Exactly solvable pieces for the spin-1 Heisenberg model on the stacked anisotropic triangular lattice, J = (1/4, 1/2, 1)

Spins 1 sit on the infinite stacked anisotropic triangular lattice (identical layers directly above each other). Its 3D cell has one site (A), and A(0,1,0) is A shifted by (0,1,0) cells. Each cell's four bonds form three symmetry classes:
class 1, J₁ = 1/4: A–A(0,1,0), A–A(1,−1,0) (in a layer, making sheets)
class 2, J₂ = 1/2: A–A(1,0,0) (in a layer, making chains)
class 3, J₃ = 1: A–A(0,0,1) (between layers, making chains)
H = Σ J Sᵢ·Sⱼ counts each bond once, with ħ = 1. Bound the ground-state energy per site, e.

Decimal bounds are rounded outwards (lower ones down, upper ones up). Gaps and percentages come from the printed numbers.

Let cₖ be the mean of ⟨S·S⟩ over class k. The classes have 2, 1 and 1 bonds per site, so e = (1/2)c₁ + (1/2)c₂ + c₃. An operator inequality on a small piece, averaged over its symmetry copies, constrains c₁, c₂ and c₃ in any state. Minimizing e under such constraints gives a lower bound. A piece's sites are numbered as listed, and a sum of spins shares its letter with its quantum number.

Single bonds allow −2 ≤ c₁, c₂, c₃ ≤ 1, so e ≥ −4, with the optimum c = (−2, −2, −2).

Stars.
(a) On the four-arm star {A, A(1,0,0), A(−1,0,0), A(0,0,1), A(0,0,−1)}, K = S₂+S₃+S₄+S₅ and T = S₁+K give S₁·K = (1/2)T(T+1) − (1/2)K(K+1) − 1, with minimum −5 at (K, T) = (4, 3) (next −4 at (3, 2), then −3 at (2, 1)). Its bonds 1–2, 1–3 (class 2) and 1–4, 1–5 (class 3) give 2c₂ + 2c₃ ≥ −5, which the last optimum's −8 violates.
(b) The four-arm star {A, A(0,1,0), A(0,−1,0), A(0,0,1), A(0,0,−1)} has the levels of (a). Its bonds 1–2, 1–3 (class 1) and 1–4, 1–5 (class 3) give 2c₁ + 2c₃ ≥ −5, which the last optimum's −8 violates.
By (a) and (b), e = (1/4)(2c₂ + 2c₃) + (1/4)(2c₁ + 2c₃) ≥ −5/4 − 5/4 = −5/2, now at c = (−1, −1, −3/2).

Simplices.
(c) On the triangle {A, A(1,0,0), A(0,1,0)}, T = S₁+S₂+S₃ gives S₁·S₂ + S₁·S₃ + S₂·S₃ = (1/2)T(T+1) − 3, with minimum −3 at T = 0 (next −2 at 1, then 0 at 2). Its bonds 1–3, 2–3 (class 1) and 1–2 (class 2) give 2c₁ + c₂ ≥ −3, which the last optimum's −3 just meets.
They gain nothing, as c = (−1, −1, −3/2) still satisfies the one inequality kept for these pieces.

Complete multipartite pieces gain nothing, as c = (−1, −1, −3/2) still satisfies all 4 inequalities kept for these pieces, which aren't listed here.

Pieces with weighted inner bonds.
(d) On the 5-site piece {A, A(0,0,1), A(0,0,−1), A(1,0,0), A(0,1,0)}, K = S₄+S₅, L = S₂+S₃+K and T = S₁+L give 2S₁·L + S₄·S₅ = T(T+1) − L(L+1) + (1/2)K(K+1) − 4, with minimum −9 at (K, L, T) = (1, 3, 2) and (2, 4, 3) (next −8 at (0, 2, 1)). Its bonds 1–5, 4–5 (class 1), 1–4 (class 2) and 1–2, 1–3 (class 3), counted with their weights, give 3c₁ + 2c₂ + 4c₃ ≥ −9, which the last optimum's −11 violates.
The new optimum also rests on a piece of an earlier kind.
(e) On the two-arm star {A, A(0,0,1), A(0,0,−1)}, K = S₂+S₃ and T = S₁+K give S₁·K = (1/2)T(T+1) − (1/2)K(K+1) − 1, with minimum −3 at (K, T) = (2, 1) (next −2 at (1, 0), then −1 at (1, 1) and (2, 2)). Its two bonds of class 3 give 2c₃ ≥ −3, which the last optimum's −3 just meets.
By (e), (a) and (d), e = (1/12)(2c₃) + (1/12)(2c₂ + 2c₃) + (1/6)(3c₁ + 2c₂ + 4c₃) ≥ −1/4 − 5/12 − 3/2 = −13/6, now at c = (−1/3, −1, −3/2).

Trial states give upper bounds.
Point the spins in a plane, and turn them by 150°, 240° and 180° per cell along the three axes. Then c₁ = (1/2)cos 90° + (1/2)cos 120°, c₂ = cos 150° and c₃ = cos 180°, so e ≤ −1.5580.
Put A up, reversing with each step along the first or third axis. Then 1 of 2, 1 of 1 and 1 of 1 bonds are antiparallel, so c = (0, −1, −1) and e ≤ −3/2 = −1.5.
On each antiparallel bond of class 2 or 3, with i up and j down, now apply exp(−2iθ SˣᵢSʸⱼ), and write s = sin θ, u = cos θ. These gates commute, and a partner of spin S shortens a site's mean spin by u^(2S). Summing 2S over a site's partners gives m = 8. With g = uᵐ⁻¹, a gated bond's ⟨S·S⟩ is multiplied by gᵢgⱼ + s(gᵢ + gⱼ), and any other's by u^(2S) for each partner that its ends don't share:
  c₁ = 0
  c₂ = −u¹⁴ − 2su⁷
  c₃ = −u¹⁴ − 2su⁷
At s = 0.13, c ≈ (0, −1.1325, −1.1325) and e ≤ −1.6987.

Each row keeps the pieces above it, except in the last column. Gaps run from the exact fractions above to the −1.6987 of the gated state, relative to its magnitude.
pieces added | inequalities kept for these pieces (the strongest for each left side) | e ≥ | gap | e ≥ from these and single bonds
single bonds | 6 | −4.0000 | 135% | −4.0000
stars | 18 | −2.5000 | 47% | −2.5000
simplices | 1 | −2.5000 | 47% | −3.2500
complete multipartite pieces | 4 | −2.5000 | 47% | −3.0000
pieces with weighted inner bonds | 76 | −2.1667 | 28% | −2.3572
The last column also rests on:
  2c₂ + 2c₃ ≥ −6, from equal weights on the square {A, A(1,0,1), A(1,0,0), A(0,0,1)} (opposite corners first)
  2c₁ + 2c₃ ≥ −6, from equal weights on the square {A, A(0,1,1), A(0,1,0), A(0,0,1)} (opposite corners first)
  −2c₁ + c₂ ≥ −2, from weights 1 (2–3) and −1 (1–2, 1–3) on the triangle {A, A(0,1,0), A(−1,1,0)}
  for simplices, e = (1/4)c₂ + c₃ + (1/4)(2c₁ + c₂) ≥ −1/2 − 2 − 3/4 = −13/4
  for complete multipartite pieces, e = (1/4)(2c₂ + 2c₃) + (1/4)(2c₁ + 2c₃) ≥ −3/2 − 3/2 = −3
  for pieces with weighted inner bonds, e = (1/7)c₃ + (1/14)(−2c₁ + c₂) + (3/14)(3c₁ + 2c₂ + 4c₃) ≥ −2/7 − 1/7 − 27/14 = −33/14
Of the inequalities kept in all rows together, 91 aren't printed above, as no bound in the table needs them.

So −2.1667 ≤ e ≤ −1.6987. The gated state leaves slack 0.7350 in (e), 0.4700 in (a) and 2.2050 in (d). Multiplied by 1/12, 1/12 and 1/6, that is 13%, 8% and 79% of the gap of 0.4680. With e ≤ −1.6987, single bonds and the lettered inequalities force −1.535 ≤ c₁ ≤ 0.603; c₂ ≤ 0.603; −1.500 ≤ c₃ ≤ −0.448.

Varying J₂ alone also uses:
  2c₂ + c₃ ≥ −4, from equal weights on the three-arm star {A, A(1,0,0), A(−1,0,0), A(0,0,1)}
  4c₁ + c₂ + 4c₃ ≥ −9, from weights 2 (1–2, 1–3, 1–4, 1–5) and 1 (4–5) on the 5-site piece {A, A(0,0,1), A(0,0,−1), A(0,1,0), A(−1,1,0)}
  4c₁ + 4c₂ + 2c₃ ≥ −9, from weights 1 (1–2, 1–3, 1–4, 1–5, 1–6, 1–7, 1–8, 1–9, 6–7, 8–9) on the 9-site piece {A, A(1,0,0), A(−1,0,0), A(0,0,1), A(0,0,−1), A(0,1,0), A(−1,1,0), A(0,−1,0), A(1,−1,0)}
  10c₁ + 6c₂ + 4c₃ ≥ −16, from weights 2 (1–2, 1–3, 1–4, 1–5, 1–6, 1–7, 1–8, 1–9, 8–9) and 1 (4–5, 6–7) on the 9-site piece {A, A(0,0,1), A(0,0,−1), A(1,0,0), A(0,1,0), A(−1,0,0), A(−1,1,0), A(0,−1,0), A(1,−1,0)}
The bound is then a broken line:
J₂ | optimal c | e ≥
0 to 1/8 | (−1, 1, −3/2) | −2 + J₂
1/8 to 1/3 | (−3/5, −3/5, −3/2) | −9/5 − (3/5)J₂
1/3 to 2/3 | (−1/3, −1, −3/2) | −5/3 − J₂
2/3 to 11/10 | (−5/13, −14/13, −37/26) | −21/13 − (14/13)J₂
11/10 to 5/4 | (−1/3, −4/3, −7/6) | −4/3 − (4/3)J₂
5/4 to 2 | (−1/4, −3/2, −1) | −9/8 − (3/2)J₂